A ground-state mean from energy bounds: the XY model in a field on an open chain of four sites

Each site has a spin ½ with Pauli matrices X, Y, Z, and a string is a product of these. Enclose ⟨O⟩ in any ground state, for
  (a) H = −2X₁X₂ − 2X₂X₃ − 2X₃X₄ − 4Y₁Y₂ − 4Y₂Y₃ − 4Y₃Y₄ − X₁ − X₂ − X₃ − X₄
    O = X₁ + X₂ + X₃ + X₄
  (b) H = −3X₁X₂ − 3X₂X₃ − 3X₃X₄ − 4Y₁Y₂ − Y₂Y₃ − 4Y₃Y₄ − Z₁ − Z₂ − Z₃ − Z₄
    O = Z₁ + Z₂ + Z₃ + Z₄
  (c) H = −3X₁X₂ + 3X₂X₃ − 3X₃X₄ + 2Y₁Y₂ − 2Y₂Y₃ + 2Y₃Y₄ − 2Z₁ − 2Z₂ − 2Z₃ − 2Z₄
    O = X₁X₂ − X₂X₃ + X₃X₄

Bounds are rounded outwards (lower ones down, upper ones up). Percentages come from the rounded numbers as printed.

(a) For an upper bound, start from the state with X₁ = X₂X₃ = Y₂Y₃ = X₄ = 1. With c = cos θ and s = sin θ, U = exp(iθG/2) has U†PU = cP + i·sPG if P anticommutes with G. Apply U in turn for
  G = Y₂Z₃, c₁ = 3/5, s₁ = 4/5
  G = Y₃Z₄, c₂ = 21/29, s₂ = −20/29
  G = Z₁Y₂, c₃ = 3/5, s₃ = −4/5
Only products of the fixed strings have nonzero means in the starting state, so ⟨X₁X₂⟩ = ⟨X₃X₄⟩ = s₁ = 4/5, ⟨X₂X₃⟩ = c₂c₃ = 63/145, ⟨Y₁Y₂⟩ = −s₃ = 4/5, ⟨Y₂Y₃⟩ = c₁ = 3/5, ⟨Y₃Y₄⟩ = −s₂ = 20/29, ⟨X₁⟩ = c₃ = 3/5, ⟨X₂⟩ = s₁c₃ = 12/25, ⟨X₃⟩ = s₁c₂ = 84/145, ⟨X₄⟩ = c₂ = 21/29. This gives ⟨H⟩ = −2·(4/5) − 2·(63/145) − 2·(4/5) − 4·(4/5) − 4·(3/5) − 4·(20/29) − 3/5 − 12/25 − 84/145 − 21/29 ≤ −14.8110.

If K = H + λO has ⟨K⟩ ≥ L in every state, then in a ground state λ⟨O⟩ is at least L minus the trial energy.

For λ = 1, K = −2X₁X₂ − 2X₂X₃ − 2X₃X₄ − 4Y₁Y₂ − 4Y₂Y₃ − 4Y₃Y₄. On any set of mutually anticommuting strings P, Σ⟨P⟩² ≤ 1, because the operator Σ⟨P⟩P has the mean Σ⟨P⟩² and squares to that same number. These inequalities can be added with weights. The weighted sets
  3 × {X₂X₃, Y₁Y₂}
  2 × {X₁X₂, Y₂Y₃}
  2 × {X₃X₄, Y₂Y₃}
  3 × {X₂X₃, Y₃Y₄}
add up to 2⟨X₁X₂⟩² + 6⟨X₂X₃⟩² + 2⟨X₃X₄⟩² + 3⟨Y₁Y₂⟩² + 4⟨Y₂Y₃⟩² + 3⟨Y₃Y₄⟩² ≤ 10. By Cauchy–Schwarz, with each squared coupling divided by its coefficient in that sum,
  ⟨K⟩² ≤ 10·(4/2 + 4/6 + 4/2 + 16/3 + 16/4 + 16/3) = 580/3,
so ⟨O⟩ ≥ (−√(580/3) + 14.811) ≥ 0.906.

For λ = −2, K = −2X₁X₂ − 2X₂X₃ − 2X₃X₄ − 4Y₁Y₂ − 4Y₂Y₃ − 4Y₃Y₄ − 3X₁ − 3X₂ − 3X₃ − 3X₄. The weighted sets
  3 × {Y₁Y₂, X₁}
  3 × {Y₁Y₂, X₂}
  2 × {X₁X₂, Y₂Y₃}
  2 × {Y₂Y₃, X₃}
  2 × {X₃X₄, Y₂Y₃}
  2 × {X₂X₃, Y₃Y₄}
  1 × {Y₃Y₄, X₃}
  3 × {Y₃Y₄, X₄}
add up to 2⟨X₁X₂⟩² + 2⟨X₂X₃⟩² + 2⟨X₃X₄⟩² + 6⟨Y₁Y₂⟩² + 6⟨Y₂Y₃⟩² + 6⟨Y₃Y₄⟩² + 3⟨X₁⟩² + 3⟨X₂⟩² + 3⟨X₃⟩² + 3⟨X₄⟩² ≤ 18. By Cauchy–Schwarz,
  ⟨K⟩² ≤ 18·(4/2 + 4/2 + 4/2 + 16/6 + 16/6 + 16/6 + 9/3 + 9/3 + 9/3 + 9/3) = 468,
so ⟨O⟩ ≤ (√468 − 14.811)/2 ≤ 3.412.

Hence 0.906 ≤ ⟨O⟩ ≤ 3.412, which is 31% of [−4, 4]. Numerically (uncertified) ⟨O⟩ ≈ 2.032.

(b) For an upper bound, start from the state with X₁X₂ = Y₁Y₂ = X₃X₄ = Y₃Y₄ = 1. Apply U for
  G = Y₁Z₂X₃, c₁ = 12/13, s₁ = 5/13
Then ⟨X₁X₂⟩ = ⟨X₃X₄⟩ = 1, ⟨X₂X₃⟩ = s₁ = 5/13, ⟨Y₁Y₂⟩ = ⟨Y₃Y₄⟩ = c₁ = 12/13, ⟨Y₂Y₃⟩ = ⟨Z₁⟩ = ⟨Z₂⟩ = ⟨Z₃⟩ = ⟨Z₄⟩ = 0. This gives ⟨H⟩ = −3 − 3·(5/13) − 3 − 4·(12/13) − 4·(12/13) = −189/13 ≤ −14.5384.

For λ = 1, K = −3X₁X₂ − 3X₂X₃ − 3X₃X₄ − 4Y₁Y₂ − Y₂Y₃ − 4Y₃Y₄. The weighted sets
  3 × {X₂X₃, Y₁Y₂}
  2 × {X₁X₂, Y₂Y₃}
  2 × {X₃X₄, Y₂Y₃}
  3 × {X₂X₃, Y₃Y₄}
add up to 2⟨X₁X₂⟩² + 6⟨X₂X₃⟩² + 2⟨X₃X₄⟩² + 3⟨Y₁Y₂⟩² + 4⟨Y₂Y₃⟩² + 3⟨Y₃Y₄⟩² ≤ 10. By Cauchy–Schwarz,
  ⟨K⟩² ≤ 10·(9/2 + 9/6 + 9/2 + 16/3 + 1/4 + 16/3) = 1285/6,
so ⟨O⟩ ≥ (−√(1285/6) + 14.5384) ≥ −0.097.

For λ = −3/2, K = −3X₁X₂ − 3X₂X₃ − 3X₃X₄ − 4Y₁Y₂ − Y₂Y₃ − 4Y₃Y₄ − (5/2)Z₁ − (5/2)Z₂ − (5/2)Z₃ − (5/2)Z₄. The weighted sets
  3 × {X₁X₂, Z₁}
  4 × {X₂X₃, Y₁Y₂, Z₂}
  2 × {X₃X₄, Y₂Y₃, Z₃}
  1 × {X₃X₄, Z₄}
  2 × {X₂X₃, Y₃Y₄, Z₃}
  2 × {Y₃Y₄, Z₄}
add up to 3⟨X₁X₂⟩² + 6⟨X₂X₃⟩² + 3⟨X₃X₄⟩² + 4⟨Y₁Y₂⟩² + 2⟨Y₂Y₃⟩² + 4⟨Y₃Y₄⟩² + 3⟨Z₁⟩² + 4⟨Z₂⟩² + 4⟨Z₃⟩² + 3⟨Z₄⟩² ≤ 14. By Cauchy–Schwarz,
  ⟨K⟩² ≤ 14·(9/3 + 9/6 + 9/3 + 16/4 + 1/2 + 16/4 + (25/4)/3 + (25/4)/4 + (25/4)/4 + (25/4)/3) = 3913/12,
so ⟨O⟩ ≤ (√(3913/12) − 14.5384)/(3/2) ≤ 2.347.

Hence −0.097 ≤ ⟨O⟩ ≤ 2.347, which is 31% of [−4, 4]. Numerically ⟨O⟩ ≈ 0.012.

(c) For an upper bound, start from the state with Z₁ = Z₂ = Z₃ = Z₄ = 1. Apply U in turn for
  G = X₂Y₃, c₁ = 3/5, s₁ = 4/5
  G = X₃Y₄, c₂ = 21/29, s₂ = −20/29
  G = Y₁X₂, c₃ = 21/29, s₃ = −20/29
Then ⟨X₁X₂⟩ = −s₃ = 20/29, ⟨X₂X₃⟩ = −s₁ = −4/5, ⟨X₃X₄⟩ = −s₂ = 20/29, ⟨Y₁Y₂⟩ = c₁s₃ = −12/29, ⟨Y₂Y₃⟩ = s₁c₂c₃ = 1764/4205, ⟨Y₃Y₄⟩ = c₁s₂ = −12/29, ⟨Z₁⟩ = c₃ = 21/29, ⟨Z₂⟩ = c₁c₃ = 63/145, ⟨Z₃⟩ = c₁c₂ = 63/145, ⟨Z₄⟩ = c₂ = 21/29. This gives ⟨H⟩ = −3·(20/29) + 3·(−4/5) − 3·(20/29) + 2·(−12/29) − 2·(1764/4205) + 2·(−12/29) − 2·(21/29) − 2·(63/145) − 2·(63/145) − 2·(21/29) ≤ −13.6665.

For λ = 2, K = −X₁X₂ + X₂X₃ − X₃X₄ + 2Y₁Y₂ − 2Y₂Y₃ + 2Y₃Y₄ − 2Z₁ − 2Z₂ − 2Z₃ − 2Z₄. The weighted sets
  5 × {Y₁Y₂, Z₁}
  2 × {X₂X₃, Y₁Y₂, Z₂}
  4 × {X₁X₂, Y₂Y₃, Z₂}
  4 × {X₃X₄, Y₂Y₃, Z₃}
  2 × {X₂X₃, Y₃Y₄, Z₃}
  5 × {Y₃Y₄, Z₄}
add up to 4⟨X₁X₂⟩² + 4⟨X₂X₃⟩² + 4⟨X₃X₄⟩² + 7⟨Y₁Y₂⟩² + 8⟨Y₂Y₃⟩² + 7⟨Y₃Y₄⟩² + 5⟨Z₁⟩² + 6⟨Z₂⟩² + 6⟨Z₃⟩² + 5⟨Z₄⟩² ≤ 22. By Cauchy–Schwarz,
  ⟨K⟩² ≤ 22·(1/4 + 1/4 + 1/4 + 4/7 + 4/8 + 4/7 + 4/5 + 4/6 + 4/6 + 4/5) = 24607/210,
so ⟨O⟩ ≥ (−√(24607/210) + 13.6665)/2 ≥ 1.420.

For λ = −3, K = −6X₁X₂ + 6X₂X₃ − 6X₃X₄ + 2Y₁Y₂ − 2Y₂Y₃ + 2Y₃Y₄ − 2Z₁ − 2Z₂ − 2Z₃ − 2Z₄. The weighted sets
  3 × {X₁X₂, Z₁}
  3 × {X₂X₃, Y₁Y₂, Z₂}
  2 × {X₁X₂, Y₂Y₃, Z₂}
  2 × {X₃X₄, Y₂Y₃, Z₃}
  3 × {X₃X₄, Z₄}
  3 × {X₂X₃, Y₃Y₄, Z₃}
add up to 5⟨X₁X₂⟩² + 6⟨X₂X₃⟩² + 5⟨X₃X₄⟩² + 3⟨Y₁Y₂⟩² + 4⟨Y₂Y₃⟩² + 3⟨Y₃Y₄⟩² + 3⟨Z₁⟩² + 5⟨Z₂⟩² + 5⟨Z₃⟩² + 3⟨Z₄⟩² ≤ 16. By Cauchy–Schwarz,
  ⟨K⟩² ≤ 16·(36/5 + 36/6 + 36/5 + 4/3 + 4/4 + 4/3 + 4/3 + 4/5 + 4/5 + 4/3) = 1360/3,
so ⟨O⟩ ≤ (√(1360/3) − 13.6665)/3 ≤ 2.542.

Hence 1.420 ≤ ⟨O⟩ ≤ 2.542, which is 19% of [−3, 3]. Numerically ⟨O⟩ ≈ 1.969.